Cluster expansion of a lattice gas on the centred rectangular lattice: how to share the energy among clusters

The infinite centred rectangular lattice consists of the integer points (x, y) with x + y even, with metric R² = x² + 2y². Each site has an occupation n = 0 or 1, and H = Σ V nᵢnⱼ + Σ W nᵢnⱼnₖ + Σ Y nᵢnⱼnₖnₗ − Σ μ nᵢ, counting each pair once, with couplings labelled by symmetry class. W₁ acts on every image of the triangle (0,0), (2,0), (1,1) (2 per site). W₂ acts on every image of the triangle (0,0), (1,1), (0,2) (2 per site). W₃ acts on every image of the straight row (0,0), (1,1), (2,2) (2 per site). Y acts on every image of the rhombus (1,−1), (0,0), (2,0), (1,1) (1 per site).

class | R² | example | pairs per site
1 | 3 | (0,0) to (1,1) | 2
3 | 8 | (0,0) to (0,2) | 1

Bound the ground-state energy per site, E₀, for (V₁, V₃, W₁, W₂, W₃, Y, μ) = (3, 1, 1, −1, −1, −1, 5), (4, 3, 1, 1, −1, −1, 6) and (3, 1, 1, 1, 1, 1, 28).

With spatial averages θ = ⟨n⟩, P = ⟨nᵢnⱼ⟩, T = ⟨nᵢnⱼnₖ⟩ and U = ⟨nᵢnⱼnₖnₗ⟩, the energy per site is E = 2V₁P₁ + V₃P₃ + 2W₁T₁ + 2W₂T₂ + 2W₃T₃ + YU − μθ. If a cluster's energy ε averages to E over its symmetry images, then E₀ ≥ min ε. Equal shares divide each coefficient by the number of such terms in the cluster. Optimized shares, from a linear program, move weight between terms that are congruent under the lattice's symmetries. Consistent marginals also allow differences of congruent products that are not in H, which average to zero too. Every bound is checked exactly on all states. The clusters need not be nested, and a site's letter also stands for its value.

sites | cluster | terms in θ, P₁, P₃, T₁, T₂, T₃, U | states up to symmetry
7 | a (1,−1), b (0,0), c (2,0), d (1,1), e (0,2), f (2,2), g (1,3) | 7, 8, 4, 4, 6, 2, 2 | 48
9 | a (1,−1), b (0,0), c (2,0), d (−1,1), e (1,1), f (3,1), g (0,2), k (2,2), l (1,3) | 9, 12, 4, 8, 8, 6, 4 | 168
12 | a (0,−2), b (2,−2), c (−1,−1), d (1,−1), e (3,−1), f (0,0), g (2,0), k (−1,1), l (1,1), m (3,1), o (0,2), p (2,2) | 12, 16, 7, 12, 12, 8, 5 | 1104

For (3, 1, 1, −1, −1, −1, 5), take particles only where x ≡ 0 mod 2 (2-site cell). Its moments (θ, P₁, P₃, T₁, T₂, T₃, U) are (1/2, 0, 1/2, 0, 0, 0, 0), so E₀ ≤ −2. The table gives a lowest state of each cluster under equal shares, and its lower bounds. Gaps, in brackets, are relative to the ordering energy (a uniformly random configuration’s energy minus this one’s), −17/16 + 2 = 15/16. Consistent marginals gain nothing over optimized shares on these clusters.

sites | lowest state | equal | optimized
7 | 0110110 | −33/14 (38%) | −2
9 | 100111001 | −41/18 (30%) | −2
12 | 001110000011 | −25/12 (8.9%) | −2

So E₀ = −2. On 7 sites equal shares pick 0110110, which, averaged over the cluster's symmetries, gives ⟨b⟩ = 1 but ⟨a⟩ = 0, although these are congruent.

For (4, 3, 1, 1, −1, −1, 6), take particles only where y ≡ 0 mod 3 (3-site cell). Its moments are (1/3, 0, 0, 0, 0, 0, 0), so E₀ ≤ −2. Gaps, in brackets, are relative to the ordering energy, −1/16 + 2 = 31/16. Consistent marginals gain nothing over optimized shares on these clusters.

sites | lowest state | equal | optimized
7 | 0110001 | −18/7 (29%) | −2
9 | 100101001 | −8/3 (34%) | −2
12 | 001110000011 | −5/2 (26%) | −2

So E₀ = −2. On 7 sites equal shares pick 0110001, which gives ⟨d⟩ = 0 but ⟨a⟩ = 1/2.

For (3, 1, 1, 1, 1, 1, 28), take vacancies only where 3x − y ≡ 0 mod 8 (4-site cell). Its moments are (3/4, 1/2, 1/2, 1/4, 1/4, 3/8, 0), so E₀ ≤ −63/4. Gaps, in brackets, are relative to the ordering energy, −183/16 + 63/4 = 69/16. Consistent marginals gain nothing over optimized shares on these clusters.

sites | lowest state | equal | optimized
7 | 1110111 | −39/2 (87%) | −63/4
9 | 111101111 | −325/18 (53%) | −63/4
12 | 111110011111 | −397/21 (73%) | −63/4

So E₀ = −63/4. On 7 sites equal shares pick 1110111, which gives ⟨bd⟩ = 0 but ⟨ab⟩ = 1.

The linear programs for the two largest clusters took 0.06 s on 9 sites and 0.6 s on 12 sites.